Delsarte–Yudin bounds for 6 particles on a circle with the flat-topped repulsion exp(−r⁸)

N = 6 classical particles lie on the unit circle in ℝ², and r is the chord between two. The energy E sums exp(−r⁸) over all 15 pairs, and E₀ is its minimum. Particles may coincide.

Bounds are rounded outwards (lower ones down, upper ones up). Gaps and the slack on the trial come from the printed bounds.

Write exp(−r⁸) as f(t), with t = x·y = 1 − r²/2. For a pair at the angle θ put P_k(t) = cos kθ. By the addition theorem, each structure factor S_k = 1 + (1/3) Σ_pairs P_k(t) is a sum of squares. For h = Σ c_k P_k,
E = 18 c₀ − 3 h(1) + Σ_pairs (f − h) + 3 Σ_(k≥1) c_k S_k,
so E₀ ≥ 18 c₀ − 3 h(1) if h ≤ f and c₁, c₂, … ≥ 0. Numerically f = 0.313 + 0.524 P₁ + 0.279 P₂ + 0.0345 P₃ − 0.0947 P₄ − 0.0909 P₅ − 0.0215 P₆ + … The negative P₄ term rules out h = f.

Linear programs find h, and interval arithmetic proves h ≤ f. The dual optimum (uncertified) gives a particle w partners at each contact point t, and its first negative S_k shows the least degree worth trying next. Up to degree 1 nothing beats h = 0 noticeably.
degree | t (w) with w ≥ 0.01 | f(t) | lower bound | next S_k ≤ −0.002 (k ≤ 30) | seconds
2 | −1 (1.8), 0.25 (3.2) | <10⁻¹², 0.006 | 0.06 | S₃ = −3.0 | 0.1
3 | −0.808 (2.4), 0.311 (2.4), 1 (0.2) | <10⁻¹², 0.027, 1 | 0.787 | S₄ = −0.025 | 0.08
4 | −0.809 (2.4), 0.309 (2.4), 1 (0.2) | <10⁻¹², 0.026, 1 | 0.787 | – | 0.1

The best of 300 descents puts the particles on 5 sites, to within r = 0.02: 1 site holding 2 and 4 sites holding 1. Pairs of sites lie at t = −0.838 (×1), −0.814 (×2), −0.788 (×2), 0.284 (×2), 0.325 (×3). Its S_k start 0.15, 0.16, 0.18, 0.25, 6.0, 0.068. Its verified energy gives 0.787 ≤ E₀ ≤ 1.170. Relative to the upper bound, the gap is 95% at degree 2, 33% at 3 and 33% at 4.

A short certificate is exactly
h = 0.2101 + 0.406 P₁ + 0.28 P₂ + 0.103 P₃,
with h ≤ f proved on 15 subintervals. It has h(1) = 0.9991 against f(1) = 1, so E₀ ≥ 0.784. Its slack on the trial is 0.386. From unrounded values, the S_k supply 95.9% of that, including S₁ (46.7%), S₂ (34.5%) and S₃ (14.7%). The table shares out the rest, assigning the trial's pairs to the nearest local minimum of f − h.
t | P₁, P₂, P₃ | f | h | pairs | share of slack
−0.809 | −0.809, 0.309, 0.309 | <10⁻¹² | −7×10⁻⁶ | 7 | 0.2%
0.31 | 0.31, −0.808, −0.811 | 0.0266 | 0.0263 | 7 | 3.7%
1 | 1, 1, 1 | 1.0000 | 0.9991 | 1 | 0.2%

The same h gives E₀ ≥ 0.10505N² − 0.49955N for every N.
N | lower | trial's sites × occupancy | upper
4 | −0.318 | 4×1 | 0.001
5 | 0.12850 | 5×1 | 0.13029
6 | 0.784 | 1×2 + 4×1 | 1.170
7 | 1.650 | 2×2 + 3×1 | 2.219
8 | 2.726 | 3×2 + 2×1 | 3.288
A negative bound says less than E₀ ≥ 0, which holds as f ≥ 0.

Must particles come close? If all pairs have r ≥ r₀, h ≤ f is only needed there, and degree 30 gives E ≥ 1.032 for r₀ = 0.3, E ≥ 1.138 for r₀ = 0.4 and E ≥ 1.218 for r₀ = 0.5. The last exceeds the upper bound, so every ground state has a pair with r < 0.5.